Grand potential of free fermions on a three-dimensional net with coordination 4 and 5 at T = 1

The infinite net has sites A, B, C and D in each cell (r₁,r₂,r₃). The bonds are A–C, A–C(0,−1,0), A–D, A–D(0,−1,0), B–B(0,0,1), B–C, B–D(−1,0,0), C–C(0,0,1), D–D(0,0,1) and their translates, where a bare letter means cell 0. Spinless fermions hop with the one-particle matrix h, whose elements are −1 on every bond, with site energies 0 on A, C, D and 2 on B measured from the chemical potential. With Boltzmann's constant 1, bound W = 1/4 − T ln 2 − Ω, where Ω is the grand potential per site.

Bounds are rounded outwards (lower ones down, upper ones up), and the gaps between them come from the printed numbers. The factor by which the site weights grow is rounded up to a multiple of 1/2.

Over h's eigenvalues ε, Ω = ⟨ε⟩/2 − T⟨ln 2cosh(ε/2T)⟩. So W is the mean of g(x) = ln cosh((1/2)√x) over the spectrum of x = h². As a sum of T ln(1 + x/ν²) over Matsubara frequencies ν, g has derivatives of alternating sign. The absolute entries of h map the site weights (3, 6, 4, 4) to (16, 32, 20, 20), at most 11/2 times as much, so x ≤ 121/4.

Summing the squares in a row of hᵏ gives the diagonal of h²ᵏ.
At A, h²: 4×1² = 4; h⁴: 4² + 2×2² + 12×1² = 36; h⁶: 4×9² + 2×4² + 20×2² + 12×1² = 448; h⁸: 36² + 2×22² + 12×18² + 8×6² + 12×4² + 16×3² + 18×2² + 12×1² = 6860.
At B, h²: 2² + 4×1² = 8; h⁴: 8² + 2×4² + 6×2² + 6×1² = 126; h⁶: 28² + 2×21² + 2×14² + 6×6² + 4×3² + 14×2² + 10×1² = 2376; h⁸: 126² + 2×88² + 2×44² + 4×42² + 2×40² + 4×18² + 4×12² + 2×8² + 12×6² + 6×4² + 24×3² + 16×2² + 6×1² = 48306.
At C and D, h²: 5×1² = 5; h⁴: 5² + 4×2² + 11×1² = 52; h⁶: 14² + 2×10² + 2×9² + 2×6² + 2×4² + 4×3² + 13×2² + 12×1² = 762; h⁸: 52² + 44² + 2×42² + 28² + 22² + 4×18² + 6×16² + 2×12² + 4×8² + 6×6² + 7×4² + 20×3² + 16×2² + 10×1² = 13394.

For k = 0, 1, …, the moments mₖ = ⟨xᵏ⟩ begin 1, 11/2, 133/2, 1087, 40977/2, 416383, 8850713, 193805558. The means of (121/4 − x)xᵏ begin 99/4, 799/8, 7397/8, 49573/4, 1627153/8, 14979491/4.

A Gauss, Radau or Lobatto rule replaces the spectrum by a few weighted nodes with the same moments up to order K, fixing none, one or both ends of x's range as nodes. The others are the roots of a polynomial that is orthogonal under the weight which vanishes at those ends. The rule integrates a Hermite interpolant of g, whose remainder has one sign, so rules with a node at 0 give lower bounds and the others upper bounds.
K = 1: Lobatto gives (9/11) g(0) + (2/11) g(121/4), so W ≥ 0.374.
   Gauss gives g(11/2), so W ≤ 0.571.
K = 2: Radau gives (145/266) g(0) + (121/266) g(133/11), so W ≥ 0.489.
   Radau gives 0.9441 g(799/198) + 0.05587 g(121/4) ≈ 0.413 + 0.115, so W ≤ 0.528.
K = 3: Lobatto gives 0.4615 g(0) + 0.513914 g(7397/799) + 0.024538 g(121/4) ≈ 0 + 0.44957 + 0.05057, so W ≥ 0.5001.
   Gauss, from the roots of 29x² − 577x + 1245, gives 0.797114 g(2.46248) + 0.2028856 g(17.43407) ≈ 0.223673 + 0.286030, so W ≤ 0.5098.
K = 4: Radau, from the roots of 1245x² − 32321x + 144733, gives 0.3438 g(0) + 0.5369 g(5.753) + 0.1193 g(20.21) ≈ 0 + 0.3184 + 0.1868, so W ≥ 0.5052.
   Radau, from the roots of 165241x² − 2744141x + 4900409, gives 0.737244 g(2.0352) + 0.251864 g(14.572) + 0.0108920 g(121/4) ≈ 0.17352 + 0.31162 + 0.02245, so W ≤ 0.5076.
K = 5: Lobatto, from the roots of x² − 23.1292x + 90.0383, gives 0.309527 g(0) + 0.537553 g(4.95388) + 0.148145 g(18.1753) + 0.00477504 g(121/4) ≈ 0 + 0.280745 + 0.215174 + 0.009841, so W ≥ 0.50576.
   Gauss, from the roots of 19904x³ − 642623x² + 4818891x − 5405119, gives 0.603251 g(1.35684) + 0.314773 g(9.21847) + 0.08197551 g(21.71081) ≈ 0.097005 + 0.274435 + 0.134934, so W ≤ 0.50638.

Gaps are relative to the last row's midpoint, W ≈ 0.506, and K = 9 is skipped.
K | W ≥ | W ≤ | gap/W
6 | 0.50606 | 0.50624 | 0.036%
7 | 0.506101 | 0.506148 | 0.0093%
8 | 0.506122 | 0.506136 | 0.0028%
10 | 0.5061279 | 0.5061291 | 0.00024%
11 | 0.50612822 | 0.50612856 | 6.7×10⁻⁵%
These rules and 14 exact moments took 0.5 s. The high-temperature series begins 11/16 − 133/384 + 1087/2880 − 77401/143360 ≈ 0.1787, with growing terms from the second on. At K = 8, knowing only x ≤ 121/2 gives W ≤ 0.506142, and having no ceiling W ≤ 0.506148, which multiply the gap by 1.4 and 1.9.

Now reverse the hopping's sign on the bond A–C and its translates.
At A, h²: 4×1² = 4; h⁴: 4² + 12×1² = 28; h⁶: 4×7² + 2×4² + 12×2² + 12×1² = 288.
At B, h²: 2² + 4×1² = 8; h⁴: 8² + 2×4² + 6×2² + 6×1² = 126; h⁶: 28² + 2×21² + 2×14² + 6×6² + 4×3² + 12×2² + 10×1² = 2368.
At C and D, h²: 5×1² = 5; h⁴: 5² + 3×2² + 11×1² = 48; h⁶: 14² + 2×10² + 2×7² + 2×6² + 4×3² + 10×2² + 12×1² = 654.
The moments become 1, 11/2, 125/2, 991, 36849/2, 370983, …, first differing at m₂. With the same K for both models, it takes K = 4 to prove that this lowers Ω, by W ≥ 0.5130 against the old bound, W ≤ 0.5076.